The one-dimensional exponential model of H₅⁺

Four electrons on a continuous line repel by w(r) = exp(−r/3), in atomic units. Fixed nuclei of charges 1, 1, 1, 1 and 1 at x = −6.5, −3.5, 0.5, 3.5 and 6.5 attract each with v(x) = −exp(−|x + 6.5|/3) − exp(−|x + 3.5|/3) − exp(−|x − 0.5|/3) − exp(−|x − 3.5|/3) − exp(−|x − 6.5|/3). E is the lowest singlet. Nuclear repulsion is not included.

Bounds, including those on v and orbital energies, are rounded outwards (lower ones down, upper ones up). Gaps come from the printed numbers.

Cutting the line at ±15 with Neumann conditions can only lower E, and v ≥ −0.092 outside. With one, two, three or four electrons out there, their repulsion dropped and the rest bounded as below, the energy is at least −4.035 − 0.092 = −4.127, −3.001 − 2 × 0.092 = −3.185, −1.652 − 3 × 0.092 = −1.928 or −4 × 0.092 = −0.368. So a lower bound for |x| < 15 holds on the whole line, up to −4.127.

At the nuclei, v(−6.5) = −1 − exp(−1) − exp(−7/3) − exp(−10/3) − exp(−13/3) = −1.514, v(−3.5) = −exp(−1) − 1 − exp(−4/3) − exp(−7/3) − exp(−10/3) = −1.764, v(0.5) = −exp(−7/3) − exp(−4/3) − 1 − exp(−1) − exp(−2) = −1.864, v(3.5) = −exp(−10/3) − exp(−7/3) − exp(−1) − 1 − exp(−1) = −1.868 and v(6.5) = −exp(−13/3) − exp(−10/3) − exp(−2) − exp(−1) − 1 = −1.552. Inside the cuts, orbitals 1 to 5 have energies of at least −1.652, −1.513, −1.421, −1.236, −1.130. Dropping w gives E ≥ −2 × 1.652 − 2 × 1.513 = −6.330.

A preliminary trial state gives E ≤ −4.73. Bazley's inequality w ≥ P[P(w + c)⁻¹P]⁻¹P − c holds for any projection P and shift c > 0. If P keeps the orbital products with energy under the cutoff −4.73 + 6c, all others stay at or above −4.73, and a finite matrix gives the bound. Projected singly, the pairs in the orbitals (1,1,2,2), even or odd under exchange, would trade means for harmonic means:
pair | number | ⟨w⟩ | 1/⟨1/(w + 0.05)⟩ − 0.05
(1,1) even | 1 | 0.572 | 0.456
(1,2) odd | 3 | 0.334 − 0.092 ≈ 0.242 | 0.172
(1,2) even | 1 | 0.334 + 0.092 ≈ 0.426 | 0.260
(2,2) even | 1 | 0.413 | 0.211
First order is about −6.330 + 0.572 + 3 × 0.242 + 0.426 + 0.413 ≈ −4.193. The cutoff −4.43 keeps 305 singlets and gives −4.749. The best trial state's main configurations in the first eight orbitals have these uncertified weights.
orbitals | energy | in that matrix's lowest state | in the best trial state
(1,1,2,2) | −2 × 1.652 − 2 × 1.513 = −6.330 | 0.2099 | 0.2079
(1,1,2,4) | −2 × 1.652 − 1.513 − 1.236 = −6.053 | 0.1428 | 0.1424
(1,2,2,3) | −1.652 − 2 × 1.513 − 1.421 = −6.099 | 0.1419 | 0.1404
(1,1,2,3) | −2 × 1.652 − 1.513 − 1.421 = −6.238 | 0.0672 | 0.0665
(1,2,3,4) | −1.652 − 1.513 − 1.421 − 1.236 = −5.822 | 0.0614 | 0.0613
(1,2,2,5) | −1.652 − 2 × 1.513 − 1.130 = −5.808 | 0.0588 | 0.0589
(1,2,4,5) | −1.652 − 1.513 − 1.236 − 1.130 = −5.531 | 0.0383 | 0.0389
all others | – | 0.2797 | 0.2837

Rayleigh–Ritz with walls at ±15 gives upper bounds, and gaps are relative to w's effect, 1.58.
c | cutoff | Neumann states | lower | upper | gap | time
0.05 | −4.43 | 305 | −4.7486 | −4.7469 | 0.11% | 0.14 s
0.2 | −3.53 | 1091 | −4.74796 | −4.74714 | 0.052% | 1.3 s
So −4.74796 ≤ E ≤ −4.74714. Removing electrons in turn (the least spin is lowest, by Lieb–Mattis) leaves H₅²⁺ in [−4.03409, −4.03394], costing 0.71305 to 0.71402, then H₅³⁺ in [−3.00074, −3.00073], costing 1.03320 to 1.03336, then H₅⁴⁺ in [−1.65136, −1.65135], costing 1.34937 to 1.34939.

Moving the five nuclei gives:
spacings | nuclear repulsion | that plus E
2, 3, 2, 2 | 2.7932 | [−3.0439, −3.0420]
2.5, 3.5, 2.5, 2.5 | 2.2179 | [−3.0151, −3.0135]
3, 4, 3, 3 | 1.780986 | [−2.96698, −2.96615]
3.5, 4.5, 3.5, 3.5 | 1.4433 | [−2.91555, −2.91482]
4.5, 5.5, 4.5, 4.5 | 0.9681 | [−2.8256, −2.8240]
The total rises at each step outwards.